# Decoupling the two spins with squares of Cholesky vectors: 6 electrons in 4 orbitals of the anion [CH-]=C1OO1 with its C1–C2 bond stretched to 1.70 Å

The anion C₂HO₂⁻ (SMILES [CH-]=C1OO1, with its heavy atoms numbered from the left), with its C1–C2 bond stretched from 1.26 to 1.70 Å. Bond lengths in Å: C1–H 1.09. We keep 6 electrons in 4 localized RHF/6-31G orbitals, and freeze the other 24. Filled in the mean field: 1 = σ(C1–H), 2 = sp(C1), 3 = π(C1–C2). Empty: 4 = σ*(C1–H). The exchange integrals (pq|pq) listed below are rounded up, to keep the repulsion positive.

H = Σ h_pq E_pq + ½ Σ (pq|rs) (E_pq E_rs − δ_qr E_ps), where E_pq = a†_p↑ a_q↑ + a†_p↓ a_q↓. It is defined by these rounded integrals, in millihartree, with h_pq = h_qp and (pq|rs) = (qp|rs) = (rs|pq). Any others are zero.
h11 = −2603, h22 = −2331, h33 = −1858, h44 = −1759, h12 = −188, h14 = −298, h24 = −27
(11|11) = 677, (11|22) = 406, (11|33) = 326, (11|44) = 632, (22|22) = 617, (22|33) = 358, (22|44) = 433, (33|33) = 419, (33|44) = 327, (44|44) = 635
(12|12) = 17, (13|13) = 15, (14|14) = 158, (23|23) = 30, (24|24) = 32, (34|34) = 10
(11|12) = 25, (11|14) = −1, (11|24) = 46, (22|12) = 16, (22|14) = 102, (22|24) = −26, (33|12) = 4, (33|14) = 61, (33|24) = −8, (44|12) = 18, (44|14) = −4, (44|24) = 35
(12|14) = 17, (12|24) = 17, (13|23) = 11, (13|34) = 10, (14|24) = −11, (23|34) = 6

Proved bounds are rounded outwards, and the gaps between them come from the printed numbers. Means, estimates and other approximate numbers below are rounded one at a time, so a list of them can miss its exact total in the last digit, and one that shows as zero may just be small. The bounds and gains that are used to compare choices come from unrounded coefficients, so a proof with rounded ones can differ from them. Choices that are combined are tuned again together, so their gains do not simply add.

The aim is to bound the lowest energy E of 6 electrons from below. Every level has a state with three electrons of each spin. One spin then has 4 states, against 16 for both together. So the plan is to pay for the repulsion between opposite spins with squares, and to solve what is left for each spin exactly.

## A trial state

H is small enough to diagonalize numerically, so we use the ground state and its energy to choose a short trial state, allowing up to seven configurations and 26 determinants in all. For an upper bound, mix these configurations, where |↑↓22⟩ means a†_1↑ a†_2↓ a†_3↑ a†_3↓ a†_4↑ a†_4↓ acting on the vacuum, and so on:
φ1 = |2220⟩
φ2 = |0222⟩
φ3 = |↑↓22⟩ − |↓↑22⟩
φ4 = |2022⟩
The determinant |2220⟩ has the energy −2·2603 − 2·2331 − 2·1858 + 677 + 617 + 419 + 4·406 + 4·326 + 4·358 − 2·17 − 2·15 − 2·30 = −7635. By the Slater–Condon rules, the lower triangle of ⟨φi|H + 7635|φj⟩ is
φ1: 0
φ2: 158, 1738
φ3: 22, −256, 2990
φ4: 32, 17, −238, 1700
Take ψ = 50 φ1 − 5 φ2 − φ3 − φ4. Then ⟨ψ|H + 7635|ψ⟩ = −39126 and ⟨ψ|ψ⟩ = 2528, so E ≤ −7635 − 39126/2528 ≤ −7650.4.

## The repulsion between the spins

For one spin, let δn1 be the occupation of orbital 1 less its value in φ1, let T12 = a†_1 a_2 + a†_2 a_1, and so on, and let X_pq be δn_p for p = q and T_pq for p < q. Then
H = −3893 + H↑ + H↓ + C, with C = Σ (pq|rs) X_pq↑ X_rs↓.
Here H↑ has all the terms that act only on up electrons, along with the mean field of the down electrons in φ1, and likewise H↓. Eliminate δn4, since the δn add up to zero, and factorize C by Cholesky's method, each time taking the largest remaining diagonal element among the T that excite φ1. With the vectors rounded, and their weights lowered to keep the rest positive,
C = 157 L1↑ L1↓ + 31 L2↑ L2↓ + 9 L3↑ L3↓ + C′
L1 = T14 + 0.02 δn1 + 0.67 δn2 + 0.41 δn3 + 0.11 T12 − 0.07 T24
L2 = T24 + 0.36 δn1 − 1.72 δn2 − 1.23 δn3 + 0.58 T12
L3 = T34 + T13 + 0.6 T23
Exact elimination shows that the matrix of C′ is positive too, so C′ is a sum of more such terms.

## The plain squares

The square (L↑ + L↓)² shows that L↑ L↓ ≥ −½ L↑² − ½ L↓². Using this for every term cancels the repulsion within each spin too, and leaves each spin the one-electron operator
F = −1971 − 218.5 δn1 + 83 δn2 + 111 δn3 + 607.5 δn4 − 118.5 T12 + 15 T14 − 19 T24
Its lowest eigenvalue, rounded down and checked in exact arithmetic, gives Onsager's bound, E ≥ −3893 − 2·1972.2 = −7837.4, which is about 187.0 below the upper bound. In φ1, each T_ia from a filled to an empty orbital has ⟨T_ia²⟩ = 1, so these squares have the mean Σ (ia|ia) = 158 + 32 + 10 = 200.

## Squares that nearly vanish

Let A be the anti-Hermitian partner of L, with a†_i a_a − a†_a a_i in place of each such T_ia, and no other terms. Then L + A annihilates φ1. For any w > 0 and any y,
w |L↑ + y A↑ + L↓/4w|² = ½ L↑ L↓ + w |L↑ + y A↑|² + L↓²/16w,
where |B|² = B†B, and the same square with the spins exchanged pays for the other half. The plain square has w = ¼ and y = 0. With y near 1, a larger w lowers φ1 less, but lowers the state that L excites more. Suppose that L has the weight K, and that the state excited by its first T lies Δ above φ1 in F. If nothing else mattered, the best values would be w = √(Δ² + K²)/4K and y = Δ/√(Δ² + K²), and would raise the bound by K + Δ − √(Δ² + K²).

That estimate takes each vector alone, and ignores all other states and terms. The last column is what each really adds to those above it, with every w and y tuned (computed, not proved).

| vector | K | Δ | estimated w | estimated gain | computed gain |
| --- | --- | --- | --- | --- | --- |
| L1 | 157 | 826 | 1.3 | 142.2 | 131.5 |
| L2 | 31 | 524.5 | 4.2 | 30.1 | 36.6 |
| L3 | 9 | 496.5 | 13.8 | 8.9 | 9.0 |

Treat L1, L2 and L3, and keep the plain squares for the rest. Each spin is then left with the matrix F − Σ K (w |L + y A|² + L²/16w − ½ L²). Rounding can spoil the best w and y, so for a proof we tune them three times, with different safety margins, and keep the best rounded set.
Tuning gives (w, y) = (1.07, 0.97) for L1, (w, y) = (1.04, 1.05) for L2 and (w, y) = (4.5, 1.02) for L3. With one spin's occupations written in a row, the diagonal elements of its matrix are then about
1110: −1884, 1101: −1729, 1011: −1691, 0111: −1774
Its lowest eigenvector has a weight of about 0.98 on the mean field, and its lowest eigenvalue is at least −1883.6. So E ≥ −3893 − 2·1883.6 = −7660.2.

The lower bound is at most 9.8 below the upper bound. Evaluating each nonnegative part in ψ shows where that slack lies.

| part | slack |
| --- | --- |
| the squares for L1 | 0.7 |
| the squares for L2 | 3.7 |
| the squares for L3 | 0.9 |
| the plain squares for the rest of C | 3.2 |
| each spin's matrix, above its lowest eigenvalue | 1.3 |

We also tried measuring each X in the squares from a new centre, found by a numerical search. A proof with the new centres raises the bound by only about 0.2, so keep the simpler one.

## Result

So −7660.2 ≤ E ≤ −7650.4 is proved for this Hamiltonian. The window is 9.8 millihartree wide, against the 15.4 by which the upper bound lies below the mean-field determinant. Diagonalizing in floating point gives E ≈ −7650.6, which isn't part of the proof.

# The same method for 8 electrons in 6 orbitals of cyanic acid with its O–C–N angle at 180°

Cyanic acid (CHNO, SMILES OC#N), with its O–C–N angle set to 180°. It lies in the xy plane. Bond lengths in Å: O–C 1.28; C–N 1.14. We keep 8 electrons in 6 localized RHF/cc-pVDZ orbitals, and freeze the other 14. Filled in the mean field: 1 = σ(O–C), 2 = sp(N), 3 = pz(O), 4 = π(C–N). Empty: 5 = π*(C–N), 6 = σ*(O–C). The exchange integrals (pq|pq) listed below are rounded up, to keep the repulsion positive.

H = Σ h_pq E_pq + ½ Σ (pq|rs) (E_pq E_rs − δ_qr E_ps), where E_pq = a†_p↑ a_q↑ + a†_p↓ a_q↓. It is defined by these rounded integrals, in millihartree, with h_pq = h_qp and (pq|rs) = (qp|rs) = (rs|pq). Any others are zero.
h11 = −4545, h22 = −3181, h33 = −3563, h44 = −3243, h55 = −2997, h66 = −3162, h12 = −11, h14 = −10, h15 = −6, h16 = −169, h25 = −1, h26 = −17, h45 = −37, h46 = −6, h56 = −4
(11|11) = 876, (11|22) = 240, (11|33) = 655, (11|44) = 370, (11|55) = 430, (11|66) = 767, (22|22) = 761, (22|33) = 200, (22|44) = 483, (22|55) = 498, (22|66) = 260, (33|33) = 743, (33|44) = 277, (33|55) = 321, (33|66) = 606, (44|44) = 539, (44|55) = 531, (44|66) = 395, (55|55) = 557, (55|66) = 451, (66|66) = 734
(12|12) = 2, (13|13) = 67, (14|14) = 13, (15|15) = 21, (16|16) = 184, (23|23) = 2, (24|24) = 40, (25|25) = 59, (26|26) = 6, (34|34) = 1, (35|35) = 3, (36|36) = 31, (45|45) = 150, (46|46) = 17, (56|56) = 35
(11|12) = 14, (11|14) = 1, (11|15) = 4, (11|16) = 86, (11|26) = 26, (11|45) = 117, (11|46) = 2, (22|12) = −3, (22|14) = 1, (22|15) = −1, (22|16) = −36, (22|26) = −42, (22|45) = −164, (22|56) = −1, (33|12) = 13, (33|15) = 2, (33|16) = 155, (33|26) = 22, (33|45) = 66, (33|46) = 1, (33|56) = 2, (44|12) = −5, (44|14) = 1, (44|16) = −69, (44|26) = −11, (44|45) = −31, (44|56) = −2, (55|12) = −4, (55|14) = 1, (55|16) = −70, (55|25) = −1, (55|26) = −10, (55|45) = −16, (55|56) = −3, (66|12) = 9, (66|14) = 1, (66|15) = 3, (66|16) = 51, (66|26) = 21, (66|45) = 117, (66|46) = 1, (66|56) = −1
(12|16) = 11, (13|23) = 1, (13|35) = −1, (13|36) = 30, (14|15) = 15, (14|16) = 1, (14|24) = −2, (14|25) = −4, (14|46) = −13, (14|56) = −20, (15|16) = 1, (15|25) = −8, (15|45) = 1, (15|46) = −17, (15|56) = −24, (16|26) = 7, (16|45) = −29, (16|56) = 1, (23|36) = 2, (24|25) = −44, (24|46) = 2, (24|56) = 3, (25|46) = 6, (25|56) = 8, (26|45) = 18, (45|46) = −1, (45|56) = −1, (46|56) = 22

The aim is to bound the lowest energy E of 8 electrons from below. Every level has a state with four electrons of each spin. One spin then has 15 states, against 225 for both together.

## A trial state

H is small enough to diagonalize numerically, so we use the ground state and its energy to choose a short trial state, allowing up to seven configurations and 26 determinants in all. For an upper bound, mix these configurations, where |↑22↓↑↓⟩ means a†_1↑ a†_2↑ a†_2↓ a†_3↑ a†_3↓ a†_4↓ a†_5↑ a†_6↓ acting on the vacuum, and so on:
φ1 = |222200⟩
φ2 = |222020⟩
φ3 = |022202⟩
φ4 = |202220⟩
φ5 = |↑22↓↑↓⟩ − |↑22↓↓↑⟩ − |↓22↑↑↓⟩ + |↓22↑↓↑⟩
φ6 = |022022⟩
φ7 = |2↑2↑↓↓⟩ − 2|2↑2↓↑↓⟩ + |2↑2↓↓↑⟩ + |2↓2↑↑↓⟩ − 2|2↓2↑↓↑⟩ + |2↓2↓↑↑⟩
The determinant |222200⟩ has the energy −2·4545 − 2·3181 − 2·3563 − 2·3243 + 876 + 761 + 743 + 539 + 4·240 + 4·655 + 4·370 + 4·200 + 4·483 + 4·277 − 2·2 − 2·67 − 2·13 − 2·2 − 2·40 − 2·1 = −17495. By the Slater–Condon rules, the lower triangle of ⟨φi|H + 17495|φj⟩ is
φ1: 0
φ2: 150, 928
φ3: 184, 0, 2664
φ4: 59, 40, 0, 1340
φ5: 92, −22, −22, 0, 6548
φ6: 0, 184, 150, 0, 92, 3556
φ7: 108, 90, 0, −18, 132, 0, 19482
Take ψ = 200 φ1 − 31 φ2 − 14 φ3 − 8 φ4 − 3 φ5 + 2 φ6 − φ7. Then ⟨ψ|H + 17495|ψ⟩ = −1652786 and ⟨ψ|ψ⟩ = 41273, so E ≤ −17495 − 1652786/41273 ≤ −17535.0.

## The repulsion between the spins

For one spin, let δn1 be the occupation of orbital 1 less its value in φ1, let T12 = a†_1 a_2 + a†_2 a_1, and so on, and let X_pq be δn_p for p = q and T_pq for p < q. Then
H = −7369 + H↑ + H↓ + C, with C = Σ (pq|rs) X_pq↑ X_rs↓.
Eliminate δn6, since the δn add up to zero, and factorize C by Cholesky's method, each time taking the largest remaining diagonal element among the T that excite φ1. Stop at a limit of seven vectors. With the vectors rounded, and their weights lowered to keep the rest positive,
C = 181 L1↑ L1↓ + 144 L2↑ L2↓ + 58 L3↑ L3↓ + 30 L4↑ L4↓ + 19 L5↑ L5↓ + 3 L6↑ L6↓ + 3 L7↑ L7↓ + C′
L1 = T16 + 0.19 δn1 − 0.47 δn2 + 0.57 δn3 − 0.65 δn4 − 0.66 δn5 + 0.06 T12 + 0.01 T14 + 0.01 T15 + 0.04 T26 − 0.16 T45 + 0.01 T56
L2 = T45 + 0.04 δn1 − 2.03 δn2 − 0.24 δn3 − 1.15 δn4 − 1.05 δn5 + 0.01 T12 + 0.01 T15 + 0.13 T26 − 0.01 T46
L3 = T25 − 0.02 δn5 − 0.07 T14 − 0.14 T15 − 0.75 T24 + 0.1 T46 + 0.14 T56
L4 = T36 + 0.97 T13 + 0.06 T23
L5 = T15 + 0.03 δn1 − 0.01 δn2 − 0.09 δn3 − 0.01 δn4 − 0.02 δn5 − 0.01 T12 + 0.73 T14 − 0.04 T16 − 0.31 T24 + 0.01 T25 − 0.01 T26 − 0.01 T45 − 0.82 T46 − 1.15 T56
L6 = T46 + 0.42 δn1 − 1.12 δn2 − 0.48 δn3 − 0.77 δn4 − 0.75 δn5 − 0.04 T12 − 0.34 T14 − 0.16 T15 − 0.17 T16 + 0.42 T24 + 0.1 T25 + 0.01 T26 + 0.08 T45 + 0.9 T56
L7 = T26 + 0.88 δn1 − 6.59 δn2 + 0.42 δn3 − 1.75 δn4 − 2 δn5 − 0.19 T12 + 0.02 T14 − 0.02 T15 − 0.07 T16 − 0.02 T24 + 0.13 T45 − 0.1 T56
Exact elimination shows that the matrix of C′ is positive too, so C′ is a sum of more such terms.

## The plain squares

The square (L↑ + L↓)² shows that L↑ L↓ ≥ −½ L↑² − ½ L↓². Using this for every term cancels the repulsion within each spin too, and leaves each spin the one-electron operator
F = −5298.5 − 844.5 δn1 − 248 δn2 − 236.5 δn3 − 285 δn4 + 150.5 δn5 + 390.5 δn6 + 22.5 T12 − 5.5 T14 + 2 T15 + 38 T16 − 0.5 T25 − 28 T26 − 34 T45 − 0.5 T46 − 4 T56
Its lowest eigenvalue, rounded down and checked in exact arithmetic, gives Onsager's bound, E ≥ −7369 − 2·5303.5 = −17976, which is about 441.0 below the upper bound. In φ1, each T_ia from a filled to an empty orbital has ⟨T_ia²⟩ = 1, so these squares have the mean Σ (ia|ia) = 21 + 184 + 59 + 6 + 3 + 31 + 150 + 17 = 471.

## Squares that nearly vanish

The last column is what each really adds to those above it, with every w and y tuned (computed, not proved).

| vector | K | Δ | estimated w | estimated gain | computed gain |
| --- | --- | --- | --- | --- | --- |
| L1 | 181 | 1235 | 1.7 | 167.8 | 161.4 |
| L2 | 144 | 435.5 | 0.8 | 120.8 | 101.5 |
| L3 | 58 | 398.5 | 1.7 | 53.8 | 68.0 |
| L4 | 30 | 627 | 5.2 | 29.3 | 30.9 |
| L5 | 19 | 995 | 13.1 | 18.8 | 28.2 |
| L6 | 3 | 675.5 | 56.3 | 3.0 | 3.3 |
| L7 | 3 | 638.5 | 53.2 | 3.0 | 2.8 |

Treat L1, L2, L3, L4, L5, L6 and L7, and keep the plain squares for the rest.
Tuning gives (w, y) = (0.96, 0.98) for L1, (w, y) = (0.58, 0.93) for L2, (w, y) = (0.93, 1.12) for L3, (w, y) = (3, 1.02) for L4, (w, y) = (1.21, 1.06) for L5, (w, y) = (1.36, 1.16) for L6 and (w, y) = (0.46, 1.11) for L7. With one spin's occupations written in a row, the lowest diagonal elements of its matrix are then about
111100: −5105, 111010: −5087, 110110: −5080, 101110: −5094, 110101: −5060, 110011: −5073, 101011: −4969, 100111: −5046
Its lowest eigenvector has a weight of about 0.95 on the mean field, and its lowest eigenvalue is at least −5105.5. So E ≥ −7369 − 2·5105.5 = −17580.

The lower bound is at most 45.0 below the upper bound.

| part | slack |
| --- | --- |
| the squares for L1 | 5.5 |
| the squares for L2 | 3.9 |
| the squares for L3 | 7.7 |
| the squares for L4 | 2.2 |
| the squares for L5 | 4.6 |
| the squares for L6 | 0.7 |
| the squares for L7 | 1.1 |
| the plain squares for the rest of C | 13.0 |
| each spin's matrix, above its lowest eigenvalue | 6.2 |
| rounding of the total and of the rows above | 0.1 |

We also tried measuring each X in the squares from a new centre, found by a numerical search. A proof with the new centres raises the bound by only about 3.6, so keep the simpler one.

## Result

So −17580.0 ≤ E ≤ −17535.0 is proved for this Hamiltonian. The window is 45.0 millihartree wide, against the 40 by which the upper bound lies below the mean-field determinant. Diagonalizing in floating point gives E ≈ −17536.0, which isn't part of the proof.

# The same method for one C≡C bond of fluoroacetylene with its C1–C2 bond stretched to 2.00 Å

Fluoroacetylene (C₂HF, SMILES C#CF, with its heavy atoms numbered from the left), with its C1–C2 bond stretched from 1.19 to 2.00 Å. It lies along z. We keep 6 electrons in 6 localized RHF/cc-pVDZ orbitals, and freeze the other 16. Filled in the mean field: 1 = σ(C1–C2), 2 = πx(C1–C2), 3 = πy(C1–C2). Empty: 4 = πx*(C1–C2), 5 = πy*(C1–C2), 6 = σ*(C1–C2). The exchange integrals (pq|pq) listed below are rounded up, to keep the repulsion positive.

H = Σ h_pq E_pq + ½ Σ (pq|rs) (E_pq E_rs − δ_qr E_ps), where E_pq = a†_p↑ a_q↑ + a†_p↓ a_q↓. It is defined by these rounded integrals, in millihartree, with h_pq = h_qp and (pq|rs) = (qp|rs) = (rs|pq). Any others are zero.
h11 = −2780, h22 = −2174, h33 = −2174, h44 = −2145, h55 = −2145, h66 = −2400, h16 = −17, h24 = 28, h35 = 28
(11|11) = 564, (11|22) = 395, (11|33) = 395, (11|44) = 446, (11|55) = 446, (11|66) = 500, (22|22) = 396, (22|33) = 365, (22|44) = 393, (22|55) = 365, (22|66) = 445, (33|33) = 396, (33|44) = 365, (33|55) = 393, (33|66) = 445, (44|44) = 450, (44|55) = 415, (44|66) = 435, (55|55) = 450, (55|66) = 435, (66|66) = 642
(12|12) = 47, (13|13) = 47, (14|14) = 47, (15|15) = 47, (16|16) = 124, (23|23) = 16, (24|24) = 147, (25|25) = 13, (26|26) = 30, (34|34) = 13, (35|35) = 147, (36|36) = 30, (45|45) = 18, (46|46) = 34, (56|56) = 34
(11|16) = −68, (11|24) = −74, (11|35) = −74, (22|16) = 22, (22|24) = 34, (22|35) = 28, (33|16) = 22, (33|24) = 28, (33|35) = 34, (44|16) = −40, (44|24) = −46, (44|35) = −39, (55|16) = −40, (55|24) = −39, (55|35) = −46, (66|16) = 76, (66|24) = 61, (66|35) = 61
(12|14) = −33, (12|26) = 2, (12|46) = 36, (13|15) = −33, (13|36) = 2, (13|56) = 36, (14|26) = 24, (14|46) = −22, (15|36) = 24, (15|56) = −22, (16|24) = 107, (16|35) = 107, (23|25) = 3, (23|34) = 3, (23|45) = 14, (24|35) = 122, (25|34) = 12, (25|45) = −3, (26|46) = 7, (34|45) = −3, (36|56) = 7

The aim is to bound the lowest energy E of 6 electrons from below. Every level has a state with three electrons of each spin. One spin then has 20 states, against 400 for both together.

## A trial state

H is small enough to diagonalize numerically, so we use the ground state and its energy to choose a short trial state, allowing up to seven configurations and 26 determinants in all. For an upper bound, mix these configurations, where |↑2↓0↑↓⟩ means a†_1↑ a†_2↑ a†_2↓ a†_3↓ a†_5↑ a†_6↓ acting on the vacuum, and so on:
φ1 = |222000⟩
φ2 = |220020⟩ + |202200⟩
φ3 = |↑2↓0↑↓⟩ − |↑2↓0↓↑⟩ − |↓2↑0↑↓⟩ + |↓2↑0↓↑⟩ + |↑↓2↑0↓⟩ − |↑↓2↓0↑⟩ − |↓↑2↑0↓⟩ + |↓↑2↓0↑⟩
φ4 = |2↑↓↑↓0⟩ − |2↑↓↓↑0⟩ − |2↓↑↑↓0⟩ + |2↓↑↓↑0⟩
φ5 = |200220⟩
φ6 = |22↑0↓0⟩ − |22↓0↑0⟩ + |2↑2↓00⟩ − |2↓2↑00⟩
φ7 = |022002⟩
The determinant |222000⟩ has the energy −2·2780 − 2·2174 − 2·2174 + 564 + 396 + 396 + 4·395 + 4·395 + 4·365 − 2·47 − 2·47 − 2·16 = −8500. By the Slater–Condon rules, the lower triangle of ⟨φi|H + 8500|φj⟩ is
φ1: 0
φ2: 294, 644
φ3: −524, −140, 5208
φ4: −268, −376, 140, 848
φ5: 0, 294, 0, −268, 828
φ6: 0, −320, 348, 292, 0, 2032
φ7: 124, 0, −140, 0, 0, 0, 1306
Take ψ = 100 φ1 − 30 φ2 + 7 φ3 + 13 φ4 + 12 φ5 − 6 φ6 − 8 φ7. Then ⟨ψ|H + 8500|ψ⟩ = −2230768 and ⟨ψ|ψ⟩ = 13220, so E ≤ −8500 − 2230768/13220 ≤ −8668.7.

## The repulsion between the spins

For one spin, let δn1 be the occupation of orbital 1 less its value in φ1, let T12 = a†_1 a_2 + a†_2 a_1, and so on, and let X_pq be δn_p for p = q and T_pq for p < q. Then
H = −3666 + H↑ + H↓ + C, with C = Σ (pq|rs) X_pq↑ X_rs↓.
Eliminate δn6, since the δn add up to zero, and factorize C by Cholesky's method, each time taking the largest remaining diagonal element among the T that excite φ1. Stop at a limit of seven vectors. With the vectors rounded, and their weights lowered to keep the rest positive,
C = 146 L1↑ L1↓ + 46 L2↑ L2↓ + 46 L3↑ L3↓ + 46 L4↑ L4↓ + 38 L5↑ L5↓ + 17 L6↑ L6↓ + 17 L7↑ L7↓ + C′
L1 = T24 − 0.92 δn1 − 0.18 δn2 − 0.22 δn3 − 0.73 δn4 − 0.68 δn5 + 0.73 T16 + 0.83 T35
L2 = T14 − 0.7 T12 + 0.51 T26 − 0.47 T46
L3 = T15 − 0.7 T13 + 0.51 T36 − 0.47 T56
L4 = T35 − 0.51 δn1 − 0.24 δn2 − 0.01 δn3 − 0.25 δn4 − 0.53 δn5 + 0.4 T16 + 0.02 T24
L5 = T16 − 0.94 δn1 − 0.78 δn2 − 0.78 δn3 − 0.87 δn4 − 0.87 δn5
L6 = T26 + 1.02 T12 + 0.03 T14 + T46
L7 = T36 + 1.02 T13 + 0.03 T15 + T56
Exact elimination shows that the matrix of C′ is positive too, so C′ is a sum of more such terms.

## The plain squares

The square (L↑ + L↓)² shows that L↑ L↓ ≥ −½ L↑² − ½ L↓². Using this for every term cancels the repulsion within each spin too, and leaves each spin the one-electron operator
F = −2716 − 510 δn1 − 186.5 δn2 − 186.5 δn3 − 91.5 δn4 − 91.5 δn5 − 67 δn6 − 49 T16 + 23 T24 + 23 T35
Its lowest eigenvalue, rounded down and checked in exact arithmetic, gives Onsager's bound, E ≥ −3666 − 2·2732 = −9130, which is about 461.3 below the upper bound. In φ1, each T_ia from a filled to an empty orbital has ⟨T_ia²⟩ = 1, so these squares have the mean Σ (ia|ia) = 47 + 47 + 124 + 147 + 13 + 30 + 13 + 147 + 30 = 598.

## Squares that nearly vanish

The last column is what each really adds to those above it, with every w and y tuned (computed, not proved).

| vector | K | Δ | estimated w | estimated gain | computed gain |
| --- | --- | --- | --- | --- | --- |
| L1 | 146 | 95 | 0.3 | 66.8 | 125.3 |
| L2 | 46 | 418.5 | 2.3 | 43.5 | 10.4 |
| L3 | 46 | 418.5 | 2.3 | 43.5 | 22.4 |
| L4 | 46 | 95 | 0.6 | 35.4 | 9.2 |
| L5 | 38 | 443 | 2.9 | 36.4 | 38.5 |
| L6 | 17 | 119.5 | 1.8 | 15.8 | 0.0 |
| L7 | 17 | 119.5 | 1.8 | 15.8 | 0.0 |

Treat L1, L2, L3, L4 and L5, and keep the plain squares for the rest.
Tuning gives (w, y) = (0.27, 0.43) for L1, (w, y) = (0.36, 0.83) for L2, (w, y) = (0.35, 0.82) for L3, (w, y) = (0.27, 0.45) for L4 and (w, y) = (1.62, 1.07) for L5. With one spin's occupations written in a row, the lowest diagonal elements of its matrix are then about
111000: −2594, 101100: −2587, 110010: −2587, 100110: −2581, 110001: −2579, 101001: −2580, 100101: −2572, 100011: −2573
Its lowest eigenvector has a weight of about 0.27 on the mean field, and its lowest eigenvalue is at least −2629.2. So E ≥ −3666 − 2·2629.2 = −8924.4.

The lower bound is at most 255.7 below the upper bound.

| part | slack |
| --- | --- |
| the squares for L1 | 69.5 |
| the squares for L2 | 15.4 |
| the squares for L3 | 15.9 |
| the squares for L4 | 13.1 |
| the squares for L5 | 7.6 |
| the plain squares for the rest of C | 63.6 |
| each spin's matrix, above its lowest eigenvalue | 70.6 |

## Recentring

Each spin can now move away from the mean field without paying for the repulsion between the two spins' displacements. To make it pay, measure each X from a new centre x. Then
C = Σ (pq|rs) [(X↑ − x)_pq (X↓ − x)_rs + x_pq (X↑ + X↓ − x)_rs].
Treat the first term as before, with the same A, and give each spin its own linear term and half of the constant. The best centres are the means of the X in the lowest state, or mixture of states, that results.

In the present eigenvector, the largest means are about −0.42 for δn3, −0.93 for T24 and −0.93 for T35. With every vector treated, and the centres tuned to suit, going back to the plain square would lose about 6.6 for L6 and 6.8 for L7 (computed, not proved). So treat the same vectors as before. For that choice, a numerical search leads to the centres −0.02 for δn1, −0.22 for δn2, −0.26 for δn3, 0.22 for δn4, 0.26 for δn5, 0.02 for δn6, 0.19 for T16, −0.01 for T24 and 0.03 for T35.
Tuning gives (w, y) = (0.29, 0.43) for L1, (w, y) = (0.6, 0.93) for L2, (w, y) = (0.57, 0.94) for L3, (w, y) = (0.29, 0.55) for L4 and (w, y) = (1.32, 1.07) for L5. With one spin's occupations written in a row, the lowest diagonal elements of its matrix are then about
111000: −2586, 101100: −2571, 110010: −2577, 100110: −2563, 110001: −2563, 101001: −2562, 100011: −2561, 000111: −2571
Its lowest eigenvector has a weight of about 0.84 on the mean field, and its lowest eigenvalue is at least −2592.4. So E ≥ −3666 − 2·2592.4 = −8850.8.

The lower bound is at most 182.1 below the upper bound.

| part | slack |
| --- | --- |
| the squares for L1 | 60.1 |
| the squares for L2 | 9.2 |
| the squares for L3 | 9.5 |
| the squares for L4 | 10.3 |
| the squares for L5 | 10.0 |
| the plain squares for the rest of C | 63.7 |
| each spin's matrix, above its lowest eigenvalue | 19.4 |
| rounding of the total and of the rows above | −0.1 |

## Result

So −8850.8 ≤ E ≤ −8668.7 is proved for this Hamiltonian. The window is 182.1 millihartree wide, against the 168.7 by which the upper bound lies below the mean-field determinant. Diagonalizing in floating point gives E ≈ −8711.8, which isn't part of the proof.